Two-photon Rabi model with a Stark term and a Kerr term: bounds on ⟨σz⟩

A doublet (σz = ±1, σ₊ = σ₋† = |↑⟩⟨↓|) couples to an untruncated oscillator a. In units of a's quantum,
H = a†a + σz + 0.1σz a†a + 0.05a†²a² + 0.2(a² + a†²)(σ₊ + σ₋).
Enclose ⟨σz⟩ in the lowest of the states that H connects to |0,↓⟩ (no quanta).

Bounds are rounded outwards (lower ones down, upper ones up), and pivots are rounded down. Widths come from the printed numbers.

a²σ₊ annihilates |0,↓⟩, and a†²σ₊ and a†²σ₋ alternately generate |0,↓⟩, |2,↑⟩, |4,↓⟩, |6,↑⟩, |8,↓⟩, …. In this chain d(n) = ⟨n|H|n⟩ and β(n) = ⟨n−1|H|n⟩², counting sites from 0.
|4j,↓⟩: d(2j) = 4j − 1 − 0.1(4j) + 0.05(4j)(4j−1) = 0.8j² + 3.4j − 1, β(2j) = 0.04(4j)(4j−1).
|4j+2,↑⟩: d(2j+1) = (4j+2) + 1 + 0.1(4j+2) + 0.05(4j+2)(4j+1) = 0.8j² + 5j + 3.3, β(2j+1) = 0.04(4j+2)(4j+1).
Thus d = −1, 3.3, 3.2, 9.1, 9, 16.5, 16.4, 25.5, … and β = 0, 0.08, 0.48, 1.2, 2.24, 3.6, 5.28, 7.28, ….

The lowest state is a trial state for H + εσz, whose lowest level therefore obeys E(ε) ≤ E(0) + ε⟨σz⟩. So E(0) is needed from above, and E(±ε) from below. The state ψ = (100, −7, 1) has Σψ² = 10050 and Σdψ² = −10000 + 161.7 + 3.2 = −9835.1, and the links subtract 2(700√0.08 + 7√0.48) ≥ 405.6, so ⟨H⟩ ≤ (−9835.1 − 405.6)/10050 ≤ −1.0189. Its own value of σz, (−10000 + 49 − 1)/10050 ≈ −0.990, is no bound.

For ε = 0.05, d(2j) = 0.8j² + 3.4j − 1.05 and d(2j+1) = 0.8j² + 5j + 3.35. For any weight q > 0, a link can lower the energy by at most qψ(n)² + (β/q)ψ(n−1)², by a completed square. So H ≥ diag R, with R(n) = d(n) − q(n) − β(n+1)/q(n+1) and q(0) = 0. The weights q(2j) = 4j and q(2j+1) = 4j+2 give
R(2j) = 0.8j² + 3.4j − 1.05 − 4j − 0.04(4j+1) = 0.8j² − 0.76j − 1.09,
R(2j+1) = 0.8j² + 5j + 3.35 − (4j+2) − 0.04(4j+3) = 0.8j² + 0.84j + 1.23.
Beyond site 3, R(n) ≥ R(4) = 0.59 ≥ x = −1.0687, so there the pivots of H − x, eliminated inwards by p(n) = d(n) − x − β(n+1)/p(n+1), are at least q(n). From q(4) = 8, rounding down:
p(3): 10.2187 − 2.24/8 → 9.9387
p(2): 4.2187 − 1.2/9.9387 → 4.0979
p(1): 4.4187 − 0.48/4.0979 → 4.3015
p(0): 0.0187 − 0.08/4.3015 → 0.0001
All are positive, so E(0.05) ≥ −1.0687.

For ε = −0.05, d(2j) = 0.8j² + 3.4j − 0.95 and d(2j+1) = 0.8j² + 5j + 3.25. The same q gives R(2j) = 0.8j² − 0.76j − 0.99 and R(2j+1) = 0.8j² + 0.84j + 1.13. Beyond site 3, R(n) ≥ R(4) = 0.69 ≥ x = −0.9697, and from q(4) = 8:
p(3): 10.0197 − 2.24/8 → 9.7397
p(2): 4.2197 − 1.2/9.7397 → 4.0964
p(1): 4.2197 − 0.48/4.0964 → 4.1025
p(0): 0.0197 − 0.08/4.1025 → 0.0001
So E(−0.05) ≥ −0.9697.

Hence ⟨σz⟩ ≥ (−1.0687 + 1.0189)/0.05 = −0.996 and ⟨σz⟩ ≤ (−1.0189 + 0.9697)/0.05 = −0.984. With more digits in the energies:
last site kept | ε | lower | upper | width/range of σz
1 | ±0.1 | −0.997 | −0.985 | 0.0060
1 | ±0.01 | −1.05 | −0.93 | 0.060
1 | ±0.001 | −1.52 | −0.46 | 0.53
3 | ±0.1 | −0.99139 | −0.99052 | 4.4e-4
3 | ±0.01 | −0.99107 | −0.99089 | 9.0e-5
3 | ±0.001 | −0.99142 | −0.99053 | 4.5e-4
5 | ±0.1 | −0.99139 | −0.99053 | 4.3e-4
5 | ±0.01 | −0.991020 | −0.990934 | 4.3e-5
5 | ±0.001 | −0.9909813 | −0.9909723 | 4.5e-6

The curvature −E″(0) ≈ 0.0085 adds about 0.0085|ε| to the width at small ε, while errors in the energies are divided by |ε|. From the row with last site 5 and ε = ±0.001, −0.9909813 ≤ ⟨σz⟩ ≤ −0.9909723.